Gap of a valence-bond solid of spins 3/2, 1 and 2

An infinite chain repeats the sites A, B, C, D, of spins 3/2, 1, 3/2, 2. H = Σhᵢ has P(5/2) on AB, P(5/2) on BC, P(5/2) + 2P(7/2) on CD and P(5/2) + 2P(7/2) on DA, where P(J) projects two neighbours on total spin J. Bound the bulk gap Δ.

All bounds are rounded outwards (lower ones down, upper ones up). The percentage width comes from the printed bounds, as does the percentage after “at least”, which is rounded down.

The ground state Ω has n = 1, 1, 2, 2 spin-½ singlets on AB, BC, CD, DA, which caps J at 3/2, 3/2, 3/2, 3/2, and is unique by the AKLT argument. With x = Sᵢ·Sᵢ₊₁:
AB, BC: J = 1/2, 3/2, 5/2 has x = −5/2, −1, 3/2, so h = (2x + 5)(x + 1)/20
CD, DA: J = 1/2, 3/2, 5/2, 7/2 has x = −9/2, −3, −1/2, 3, so h = −(2x + 9)(x + 3)(5x − 29)/630

Upper bounds. The single mode ΣuᵢSᵢᶻΩ is orthogonal to Ω. Sᵢᶻ raises a bond's total spin J by at most 1, so the bond costs K|uᵢ − uᵢ₊₁|², with K the product of the top J's probability, the mean squared matrix element and the first penalty. Correlations are ⟨SᵢᶻSⱼᶻ⟩ = (Sᵢ+1)(Sⱼ+1)/3 times −n/(n+2) for each bond between.
bond | J: probability | squared element | K | −n/(n+2)
AB | 1/2: 4/9, 3/2: 5/9 | 3/2 → 5/2: 3/10 | 1/6 | −1/3
BC | 1/2: 4/9, 3/2: 5/9 | 3/2 → 5/2: 3/10 | 1/6 | −1/3
CD | 1/2: 1/2, 3/2: 1/2 | 3/2 → 5/2: 7/10 | 7/20 | −1/2
DA | 1/2: 1/2, 3/2: 1/2 | 3/2 → 5/2: 7/10 | 7/20 | −1/2
For uᵢ = (−1)ⁱ a cell has energy 62/15 and squared norm 120/7, so Δ ≤ 217/900. Optimizing a plane wave that alters Ω's matrix-product tensors on 1, 2, 3, 4 sites (15, 51, 180, 704 parameters, 4 s) gives Δ ≤ 0.241, 0.2138, 0.2126, 0.2125 at a phase per cell of 0. On 3 sites, waves with Sᶻ = 0, 1, 2 give 0.2126, 0.2126, 0.539.

On three sites the penalized spins of the two bonds overlap by 6j symbols. The lowest sectors of h₁ + h₂ with several states in which both bonds can be penalized:
sites | total spin | bond spins | overlaps | least nonzero level
ABC | 1 | 5/2 × 5/2 | [[1/10]] | 9/10
ABC | 2 | 5/2 × 5/2 | [[3/10]] | 7/10
ABC | 3 | 5/2 × 5/2 | [[3/5]] | 2/5
BCD | 3/2 | 5/2 × 5/2 | [[3/10]] | 7/10
BCD | 5/2 | 5/2 × 5/2,7/2 | [[6√14/35,1/√35]] | 175E³ − 700E² + 793E − 196 = 0, E = 0.3411
BCD | 7/2 | 5/2 × 5/2,7/2 | [[3√105/35,2√70/35]] | 35E² − 140E + 132 = 0, E = (70 − 2√70)/35
CDA | 1 | 5/2 × 5/2 | [[3/10]] | 7/10
CDA | 2 | 5/2,7/2 × 5/2,7/2 | [[47/70,4√3/35], [4√3/35,1/35]] | (350E² − 795E + 196)(350E² − 1305E + 1176) = 0, E = 0.2814
CDA | 3 | 5/2,7/2 × 5/2,7/2 | [[23/35,6√10/35], [6√10/35,1/7]] | 8/7
DAB has the same least levels as BCD.
Over all sectors, listed or not, the nonzero levels are at least 2/5 on ABC; 0.3411 on BCD and DAB; 0.2814 on CDA. As H² ≥ Σ(hᵢ + hᵢ₊₁)² − Σhᵢ², and h² is at most its largest weight times h, H² ≥ γH holds with γ, set by CD, equal to 0.3411 + 0.2814 − 2, which is not positive.

Lower bounds. Let εₘ be the least nonzero level of m consecutive terms with open ends. Terms more than 1 apart commute, so their products are ≥ 0, and ‖h‖ ≤ 2. Squaring the block and adding its translates, as Knabe did, then gives Δ ≥ (mεₘ − 2)/(m − 1), which no length below makes positive. Gosset and Mozgunov's weights j(m + 1 − j) on the terms give (28/27)(ε₆ − 3/14) at m = 6. More flexibly, a semidefinite program makes Σᵢⱼhᵢhⱼ/(m − |i − j|) − γΣhᵢ/m + Y⊗1 − 1⊗Y ≥ 0 on the block, where Y acts on the excited states of m − 1 terms, within each total spin. Over all translates Y cancels and only distant products are missing, so H² ≥ γH and Δ ≥ γ.
m | largest matrix | εₘ ≥ | its total spin and sites | Gosset–Mozgunov | unknowns in Y | γ | seconds
2 | 4 | 0.2814 | 2, CDA | none | 6 | fails (≈ −0.34) | 0.04
3 | 10 | 0.2676 | 2, BCDA | none | 61 | 0.133 | 0.2
4 | 36 | 0.2417 | 2, BCDAB | none | 616 | 0.2081 | 0.7
5 | 128 | 0.2443 | 1/2, ABCDAB | none | 7183 | 0.2114 | 66
6 | 451 | 0.2386 | 2, CDABCDA | 0.0252 | – | not run | 1

What mattered at m = 4. Each version of that inequality is limited by a worst block state (uncertified), whose products at distance 0, 1, … add up to about the best γ, in units of its energy. With Y = 0 it has 14, 36, 36, 14% of its energy on successive terms, whereas Y forces equal shares, on average over where the block starts.
version | % of its energy in the leading parts of h | products by distance | γ
Y = 0 | CD(5/2): 35.6, DA(5/2): 35.6, AB(5/2): 13.9, BC(5/2): 13.9, the rest: 1.0 | 1.0098, −1.0985, 0.1275, 0.0014 | 0.0400
no products beyond distance 1 | CD(5/2): 30, DA(5/2): 30, AB(5/2): 19, BC(5/2): 19, the rest: 2 | 1.018, −1.034 | none
full | CD(5/2): 31.6, DA(5/2): 31.6, AB(5/2): 18.0, BC(5/2): 18.0, the rest: 0.8 | 1.008, −0.905, 0.103, 0.002 | 0.2081

So 0.2114 ≤ Δ ≤ 0.2125, a width of 0.52% of the upper bound. The bound from the best explicit u above is too high by at least 13%.